The magnetization curve of the spin-1 XXZ chain with biquadratic exchange

Each site n ∈ ℤ has a spin Sₙ of length 1 (ħ = 1), and

H = H₀ − h Sᶻ_total, with H₀ = Σₙ [−(SˣₙSˣₙ₊₁ + SʸₙSʸₙ₊₁) − 0.5 SᶻₙSᶻₙ₊₁ − (Sₙ·Sₙ₊₁)²].

Bound M, the ground state's Sᶻ per site, for h ≥ 0.

Bounds on energies, M and h are rounded outwards (lower ones down, upper ones up). Widths come from the printed bounds.

Let e(h) be the ground-state energy per site. At h = 0.8, the translates of

K = −0.35 (Sˣ₁Sˣ₂ + Sʸ₁Sʸ₂) − 0.3 (Sˣ₂Sˣ₃ + Sʸ₂Sʸ₃) − 0.35 (Sˣ₃Sˣ₄ + Sʸ₃Sʸ₄) − 0.15 Sᶻ₁Sᶻ₂ − 0.2 Sᶻ₂Sᶻ₃ − 0.15 Sᶻ₃Sᶻ₄ − 0.35 (S₁·S₂)² − 0.3 (S₂·S₃)² − 0.35 (S₃·S₄)² − 0.15 Sᶻ₁ − 0.25 Sᶻ₂ − 0.25 Sᶻ₃ − 0.15 Sᶻ₄

add up to H. The lowest sectors of K begin at −2.327 for total Sᶻ = 0 (19 states), −2.335 for 1 (16), −2.4 for 2 (10) and −2.35 for 3 (4). So e(0.8) ≥ −2.4.

Below, L ≤ e comes in the same way from clusters of up to seven spins, with optimized weights. These are separate certificates, which are not printed, and L(0.8) = −2.363 improves on the bound from K. A matrix-product state with ⟨H₀⟩ ≤ ε and magnetization m (both rounded safely) gives e ≤ U = ε − hm, rounded up. Reversing all spins shows that M ≥ 0 for h > 0. A ground state at h is a trial state at h′, so (h′ − h)M ≤ U(h) − L(h′), and the best h′ on each side gives the last column. A cluster certificate proves M = 1 for h > 1.001.

h | ε | m | U | L | proved M
0 | −2.1366 | 0 | −2.1366 | −2.154 | within ±0.17
0.1 | −2.1334 | 0.0637 | −2.1397 | −2.158 | 0 to 0.22
0.2 | −2.1237 | 0.1281 | −2.1493 | −2.171 | 0 to 0.28
0.3 | −2.1072 | 0.1939 | −2.1653 | −2.185 | 0.03 to 0.34
0.4 | −2.0834 | 0.262 | −2.1882 | −2.204 | 0.10 to 0.42
0.5 | −2.0513 | 0.3333 | −2.2179 | −2.233 | 0.16 to 0.49
0.6 | −2.0092 | 0.4096 | −2.2549 | −2.272 | 0.25 to 0.55
0.7 | −1.9546 | 0.4936 | −2.3001 | −2.315 | 0.33 to 0.63
0.8 | −1.8819 | 0.5903 | −2.3541 | −2.363 | 0.41 to 0.73
0.9 | −1.7774 | 0.7128 | −2.4189 | −2.4286 | 0.55 to 0.82
1 | −1.5 | 0.99999 | −2.49999 | −2.50001 | 0.71 to 1
1.1 | −1.5 | 1 | −2.6 | −2.6 | 1

The trial magnetization rises at every step of this grid until it saturates.

At h = 0.5, the rows 0.3 and 0.8 give (−2.185 + 2.2179)/0.2 ≤ M ≤ (−2.2179 + 2.363)/0.3. That interval depends on the cluster as follows.

cluster | L(0.3) | L(0.8) | M(0.5) | width, as a part of saturation | time
S₁S₂ | −2.50001 | −2.50001 | 0 to 0.95 | 95% | 0.04 s
S₁S₂S₃ | −2.267 | −2.434 | 0 to 0.73 | 73% | 0.07 s
S₁…S₄ | −2.212 | −2.4 | 0.02 to 0.61 | 59% | 0.1 s
S₁…S₅ | −2.208 | −2.38001 | 0.04 to 0.55 | 51% | 0.7 s
S₁…S₆ | −2.187 | −2.368 | 0.15 to 0.51 | 36% | 2 s
up to 7 spins | −2.185 | −2.363 | 0.16 to 0.49 | 33% | 9 s

The rounded table can't prove an exactly flat plateau, but it limits how wide one can be. A state of magnetization M has ⟨H₀⟩ ≥ L + hM for every row of the first table. To be a ground state it must lie at or below every trial energy, which is possible only between the fields listed here for chosen values of M.

M | ⟨H₀⟩ ≥ | lowest h | highest h
0 | −2.154 | 0 | (−2.1237 + 2.154)/0.1281 ≤ 0.24
1/2 | −1.963 | (−1.963 + 2.0513)/(0.5 − 0.3333) ≥ 0.52 | (−1.7774 + 1.963)/(0.7128 − 0.5) ≤ 0.88